Ground state of 5 logarithmic charges on the half-line x > −3 beside 2 fixed charges

5 classical unit charges move on the half-line x > −3, with the pair energy −ln|x − x′|. Each also has the energy U(x) = x − (3/2) ln|x + 3| − 5 ln|x|, from a uniform field, a charge 3/2 fixed at −3 and a charge 5 fixed at 0. Find the lowest energy E₀, and how many charges lie on each side of 0.

Bounds, including the cost of any other n, are rounded outwards (lower ones down, upper ones up). Gaps come from the printed bounds.

With the order fixed, and the number n of charges left of 0, every term is convex, so the energy lies above its tangent plane and a stationary point is that sector's minimum. Following Stieltjes, let y = Π(x − x_i). The force on x_i from the other mobile charges is y″/(2y′), and must equal U′ = 1 − (3/2)/(x + 3) − 5/x. So (x² + 3x)y″ + (−2x² + 7x + 30)y′ vanishes at all 5 zeros of y, and is a multiple of y. The leading power fixes the factor as −10x + λ, with λ still free.

Moving −10xy to the left leaves a tridiagonal eigenvalue problem for λ:
1 ↦ 10x
x ↦ 8x² + 7x + 30
x² ↦ 6x³ + 16x² + 66x
x³ ↦ 4x⁴ + 27x³ + 108x²
x⁴ ↦ 2x⁵ + 40x⁴ + 156x³
x⁵ ↦ 55x⁵ + 210x⁴
The leading minors of λ minus this matrix, by the three-term recursion, are
λ
λ² − 7λ − 300
λ³ − 23λ² − 716λ + 4800
λ⁴ − 50λ³ − 743λ² + 28668λ + 64800
λ⁵ − 90λ⁴ + 633λ³ + 72740λ² − 635136λ − 5587200
λ⁶ − 145λ⁵ + 5163λ⁴ + 58925λ³ − 4323776λ² + 17304720λ + 280080000

The last has 6 real roots. Each gives a y with a different n, as isolating its zeros in interval arithmetic shows, so every sector is covered. Σx and E use the unrounded zeros.
λ | Σx | zeros | n | E, at least
−25.297 | 40.148 | 2.946, 4.938, 7.346, 10.384, 14.535 | 0 | −41.7365
−6.222 | 30.611 | −2.555, 3.831, 6.333, 9.413, 13.589 | 1 | −46.0433
13.058 | 20.971 | −2.699, −2.156, 5.048, 8.267, 12.51 | 2 | −46.124145
33.003 | 10.999 | −2.772, −2.382, −1.796, 6.755, 11.193 | 3 | −42.1413
54.024 | 0.488 | −2.817, −2.511, −2.07, −1.49, 9.376 | 4 | −34.0427
76.433 | −10.717 | −2.849, −2.598, −2.242, −1.788, −1.24 | 5 | −21.5882
Each sector attains its E, so −46.124145 ≤ E₀ ≤ −46.124144, with n = 2. Any other n costs at least 0.080 more. For n = 2, y ≈ x⁵ − 20.97x⁴ + 88.75x³ + 339.0x² − 1323x − 3039.

Cluster bounds, for comparison. Averaging over all subsets of m charges, E is 20/(m(m − 1)) times the mean energy of a subset in the weaker field tU, with t = (m − 1)/4. The same equation gives a subset's minimum. The last column is the gap per pair, relative to the unit coupling.
m | t | best positions | minimum | factor | lower bound | gap
2 | 1/4 | −2.546, 9.272 | −5.38415 | 10 | −53.842 | 77%
3 | 1/2 | −2.552, 5.531, 11.643 | −15.01532 | 10/3 | −50.052 | 39%
4 | 3/4 | −2.554, 4.389, 7.93, 12.84 | −28.59764 | 5/3 | −47.663 | 15%